The lowest π level of BHe⁶⁺ at R = 0.64, by local energies

In atomic units and in the 3D continuum, one electron has h = −∇²/2 − 5/r₁ − 2/r₂, with the two centres fixed 0.64 apart. Bound its lowest energy E with angular momentum 1 about the axis.

Final and intermediate bounds are rounded outwards (lower ones down, upper ones up), with their coefficients and those of P rounded in the safe direction. Gaps come from the printed bounds.

1. The united atom. Giving the centres 5/7 and 2/7 of the kinetic energy makes h an average of two atoms of charge 7, whose lowest level here has n = 2: E ≥ −7²/8 = −6.125.

2. Separation. Put ξ = (r₁ + r₂)/0.64, η = (r₂ − r₁)/0.64, x = (1 − η)/2 and ψ = ρe^(iφ)·(ξ + c)^σ·e^(βη − pξ)P(x), with σ = 4.48/(2p) − 2. Then hψ/ψ + 2p²/0.64² = (GP/P − f)/(2r₁r₂), where y = 1/(ξ + c),
f = σ[2pc + σ + 3 − 2(p(c² − 1) + c(σ + 1))y + (σ − 1)(c² − 1)y²] and GP = x(1 − x)(4(p² − β²)P + 4βP′ − P″) + (1 − 2x)((4β − 1.92)P − 2P′).
By Barta's inequality, P > 0 and GP ≥ P·max f prove that h, at angular momentum 1, is at least −2p²/R², with R the distance between the centres. P comes from the power series, and a polynomial is nonnegative on [0, 1] if its coefficients' running sums are. Here ρ and φ are cylindrical coordinates.
At p = 1.052, σ = 4.48/2.104 − 2 ≈ 0.12928, and c = 0.66 gives f ≤ 0.5841 − 0.0391y + 0.0636y² ≤ 0.5841 for 0 < y ≤ 1/1.66.
With β = 0.5, P = 1 − 0.253x + 0.313x² has GP − 0.5841P = 0.0019 − 0.0016467x + 0.476896252x² + 0.637497856x³ − 1.072593408x⁴, with running sums 0.0019, 0.0002533, 0.477149552, 1.114647408, 0.042054.
So E ≥ −2·1.052²/0.64² ≥ −5.4039.
At p = 1.044, σ = 4.48/2.088 − 2 ≈ 0.14559, and c = 0.6527 gives f ≤ 0.65640 − 0.04323y + 0.07141y² ≤ 0.6564 for 0 < y ≤ 1/1.6527.
With β = 0.4, P = 1 − 0.489x + 0.35x² − 0.066x³ + 0.039x⁴ has GP − 0.6564P = 0.0016 − 0.0011964x + 0.001001184x² + 0.004507616x³ + 0.030666896x⁴ + 0.16593312x⁵ − 0.145070016x⁶, with running sums 0.0016, 0.0004036, 0.001404784, 0.0059124, 0.036579296, 0.202512416, 0.0574424.
So E ≥ −2·1.044²/0.64² ≥ −5.3220.

3. A trial state. Take ρe^(iφ)·e^(−ξ)Y with Y = 1 + 0.5η + 0.2η². The volume element is (ξ² − η²)dξ dη. So for charges Z₁ and Z₂ and a decay rate w in ξ, ⟨h⟩ = 2⟨w²(ξ² − 1) + (1 − η²)Y′²/Y² − R(Z₁ + Z₂)ξ − R(Z₁ − Z₂)η⟩/(R²⟨ξ² − η²⟩), with separate averages over ξ and η. The prefactor is harmonic, so it only changes the weights. The weight (ξ² − 1)e^(−2ξ) on ξ > 1 gives ⟨ξ⟩ = 13/6 and ⟨ξ²⟩ = 16/3. Also
Y² = 1 + η + 0.65η² + 0.2η³ + 0.04η⁴ and (1 − η²)Y′² = 0.25 + 0.4η − 0.09η² − 0.4η³ − 0.16η⁴.
The weight (1 − η²)Y² has mean 3967/5250 on |η| < 1, and gives ⟨η⟩ = 760/3967, ⟨η²⟩ = 2705/11901 and ⟨(1 − η²)Y′²/Y²⟩ = 764/3967. So
⟨h⟩ ≈ 2(1²·4.33333 + 0.192589 − 4.48·2.16667 − 1.92·0.191581)/(0.64²(5.33333 − 0.227292)), and ⟨h⟩ ≤ −5.3060.

Result: −5.3220 ≤ E ≤ −5.306. Relative to the trial state's total binding, 5.306, the gaps are 15.4% (united atom), 1.8% (P of degree 2) and 0.30% (P of degree 4). Numerical separation gives −5.3077 (uncertified), 0.0143 above the lower bound and 0.0017 below the upper. At p = 1.044, the best functions of ξ and η would have max f ≈ 0.650879 and min GP/P ≈ 0.665804 (uncertified), where the proof has 0.6564 for both.
With the centres' own energy 10/0.64, the total lies between 10.303 and 10.319, at least 13.428 above the separated limit −25/8.

Second case. One electron has h = −∇²/2 − 5/r₁ − 2/r₂, with the two centres fixed 1.3 apart.

1. The united atom. As in the last case.

2. Separation. Put ξ = (r₁ + r₂)/1.3, η = (r₂ − r₁)/1.3, x = (1 − η)/2 and ψ = ρe^(iφ)·(ξ + c)^σ·e^(βη − pξ)P(x), with σ = 9.1/(2p) − 2. Then hψ/ψ + 2p²/1.3² = (GP/P − f)/(2r₁r₂), where y = 1/(ξ + c),
f = σ[2pc + σ + 3 − 2(p(c² − 1) + c(σ + 1))y + (σ − 1)(c² − 1)y²] and GP = x(1 − x)(4(p² − β²)P + 4βP′ − P″) + (1 − 2x)((4β − 3.9)P − 2P′).
At p = 2.01, σ = 9.1/4.02 − 2 ≈ 0.26368, and c = 0.76 gives f ≤ 1.667 − 0.058y + 0.083y² ≤ 1.667 for 0 < y ≤ 1/1.76.
With β = 1, P = 1 − 0.79x + 1.14x² has GP − 1.667P = 0.013 + 0.03833x + 0.284504x² + 14.121572x³ − 13.862856x⁴, with running sums 0.013, 0.05133, 0.335834, 14.457406, 0.59455.
So E ≥ −2·2.01²/1.3² ≥ −4.78119.
At p = 1.962, σ = 9.1/3.924 − 2 ≈ 0.31906, and c = 0.74 gives f ≤ 1.9855 − 0.0564y + 0.0983y² ≤ 1.9856 for 0 < y ≤ 1/1.74.
With β = 1, P = 1 − 0.943x + 0.905x² − 0.3x³ + 0.26x⁴ has GP − 1.9856P = 0.0004 + 0.0018968x − 0.001746768x² + 0.007770048x³ + 0.87542392x⁴ + 2.17075456x⁵ − 2.96342176x⁶, with running sums 0.0004, 0.0022968, 0.000550032, 0.00832008, 0.883744, 3.05449856, 0.0910768.
So E ≥ −2·1.962²/1.3² ≥ −4.55556.
At p = 1.9583, σ = 9.1/3.9166 − 2 ≈ 0.32344, and c = 0.7388 gives f ≤ 2.01086 − 0.05715y + 0.09939y² ≤ 2.01087 for 0 < y ≤ 1/1.7388.
With β = 1, P = 1 − 0.956x + 0.886x² − 0.326x³ + 0.223x⁴ − 0.013x⁵ + 0.044x⁶ has GP − 2.01087P = 0.00113 + 0.00254728x + 0.00160730464x² + 0.00557336152x³ + 0.00929225128x⁴ + 0.00976711244x⁵ + 0.93433940784x⁶ − 0.41843393308x⁷ − 0.49894924464x⁸, with running sums 0.00113, 0.00367728, 0.00528458464, 0.01085794616, 0.02015019744, 0.02991730988, 0.96425671772, 0.54582278464, 0.04687354.
So E ≥ −2·1.9583²/1.3² ≥ −4.53839.

3. A trial state. Take ρe^(iφ)·e^(−1.83ξ)Y with Y = 1 + 1.2η + η² + 0.5η³. The weight (ξ² − 1)e^(−3.66ξ) on ξ > 1 gives ⟨ξ⟩ = 22813/14213 and ⟨ξ²⟩ ≈ 2.754186. Also
Y² = 1 + 2.4η + 3.44η² + 3.4η³ + 2.2η⁴ + η⁵ + 0.25η⁶ and (1 − η²)Y′² = 1.44 + 4.8η + 6.16η² + 1.2η³ − 5.35η⁴ − 6η⁵ − 2.25η⁶.
The weight (1 − η²)Y² has mean 19829/15750 on |η| < 1, and gives ⟨η⟩ = 8600/19829, ⟨η²⟩ ≈ 0.3215263 and ⟨(1 − η²)Y′²/Y²⟩ = 22116/19829. So
⟨h⟩ ≈ 2(1.83²·1.754186 + 1.115336 − 9.1·1.605080 − 3.9·0.4337082)/(1.3²(2.754186 − 0.3215263)), and ⟨h⟩ ≤ −4.52800.

Result: −4.53839 ≤ E ≤ −4.528. Relative to the trial state's total binding, 4.528, the gaps are 35.3% (united atom), 5.6% (P of degree 2), 0.61% (P of degree 4) and 0.23% (P of degree 6). Numerical separation gives −4.53014 (uncertified). At p = 1.9583, the best functions of ξ and η would have max f ≈ 2.005375 and min GP/P ≈ 2.022277 (uncertified), where the proof has 2.01087 for both.
With the centres' own energy 10/1.3, the total lies between 3.15391 and 3.16431, at least 6.27891 above the separated limit −25/8.